The bottom of a frustrated band on an infinite ladder with crossed diagonals

The operator cᵢ† puts a particle on site i. H is the sum of h over all shifts of the site numbers by multiples of 2. Enclose the lowest one-particle energy E₀ for
  (a) h = (−c₁†c₂ − 2c₁†c₃ − c₁†c₄ + c₂†c₃ + c₂†c₄ + h.c.)
  (b) h = (2c₁†c₂ + c₁†c₃ + c₁†c₄ + 2c₂†c₃ + 2c₂†c₄ + h.c.) + c₁†c₁
  (c) h = (2c₁†c₂ + c₁†c₃ + 2c₁†c₄ + c₂†c₃ + c₂†c₄ + h.c.) + 2c₂†c₂
  (d) h = (2c₁†c₂ + c₁†c₃ + c₁†c₄ + 2c₂†c₃ + c₂†c₄ + h.c.) + 2c₁†c₁ + 2c₂†c₂

Bounds are rounded outwards (lower ones down, upper ones up). Percentages come from the rounded numbers as printed.

(a) For amplitudes that gain a phase z = exp(ik) per cell, H becomes
  [−2z − 2z⁻¹, −1 − z + z⁻¹]
  [−1 − z⁻¹ + z, z + z⁻¹]
Making every hopping negative can only lower E₀, as replacing ψ by |ψ| shows. The least ratio Hψ/ψ of any positive ψ is then a lower bound (Barta). With all hoppings negative and z = 1, (7, 5) goes to (−43, −31), so E₀ ≥ −31/5 = −6.2.

With the true signs, and x = cos k in [−1, 1], the leading minors of H + 4.2 are
  −4x + 4.2 ≥ 0.2, least at x = 1
  −4x² − 8.4x + 12.64 ≥ 0.24, least at x = 1
The last is never negative and the others are positive, so by Sylvester's criterion E₀ ≥ −4.2. But det(H + 4.1) = −4x² − 8.2x + 11.81 is −0.39 at x = 1, so a level lies below −4.1.

Hence −4.2 ≤ E₀ ≤ −4.1, a gap of 2.4% of the upper bound's depth below the spectrum's mean (at 0). Numerically (uncertified) E₀ ≈ −4.1623, so the upper bound has 62% of the slack.

(b) Now H(z) is
  [1 + z + z⁻¹, 2 + z + 2z⁻¹]
  [2 + z⁻¹ + 2z, 2z + 2z⁻¹]
With all hoppings negative and z = 1, (3, 4) goes to (−23, −31), so E₀ ≥ −31/4 = −7.75.

With the true signs, the leading minors of H + 4.4 are
  2x + 5.4 ≥ 3.4, least at x = −1
  18.4x + 18.76 ≥ 0.36, least at x = −1
So E₀ ≥ −4.4. But det(H + 4.3) = 17.8x + 17.79 is −0.01 at x = −1, so a level lies below −4.3.

Hence −4.4 ≤ E₀ ≤ −4.3, a gap of 2.1% of the upper bound's depth below the spectrum's mean (at 1/2). Numerically E₀ ≈ −4.3028, so the lower bound has 97% of the slack.

(c) Now H(z) is
  [z + z⁻¹, 2 + 2z + z⁻¹]
  [2 + 2z⁻¹ + z, 2 + z + z⁻¹]
With all hoppings negative and z = 1, (6, 5) goes to (−37, −30), so E₀ ≥ −37/6 ≥ −6.17.

With the true signs, the leading minors of H + 2.5 are
  2x + 2.5 ≥ 0.5, least at x = −1
  −4x² + 2x + 6.25 ≥ 0.25, least at x = −1
So E₀ ≥ −2.5. But det(H + 2.4) = −4x² + 1.6x + 5.56 is −0.04 at x = −1, so a level lies below −2.4.

Hence −2.5 ≤ E₀ ≤ −2.4, a gap of 2.9% of the upper bound's depth below the spectrum's mean (at 1). Numerically E₀ ≈ −2.4142, so the lower bound has 86% of the slack.

(d) Now H(z) is
  [2 + z + z⁻¹, 2 + z + 2z⁻¹]
  [2 + z⁻¹ + 2z, 2 + z + z⁻¹]
With all hoppings negative and z = 1, (1, 1) goes to (−5, −5), so E₀ ≥ −5.

With the true signs, the leading minors of H + 1 are
  2x + 3 ≥ 1, least at x = −1
  −4x² + 4 ≥ 0, least at x = −1
So E₀ ≥ −1. The determinant reaches 0. The bounds meet, so E₀ = −1.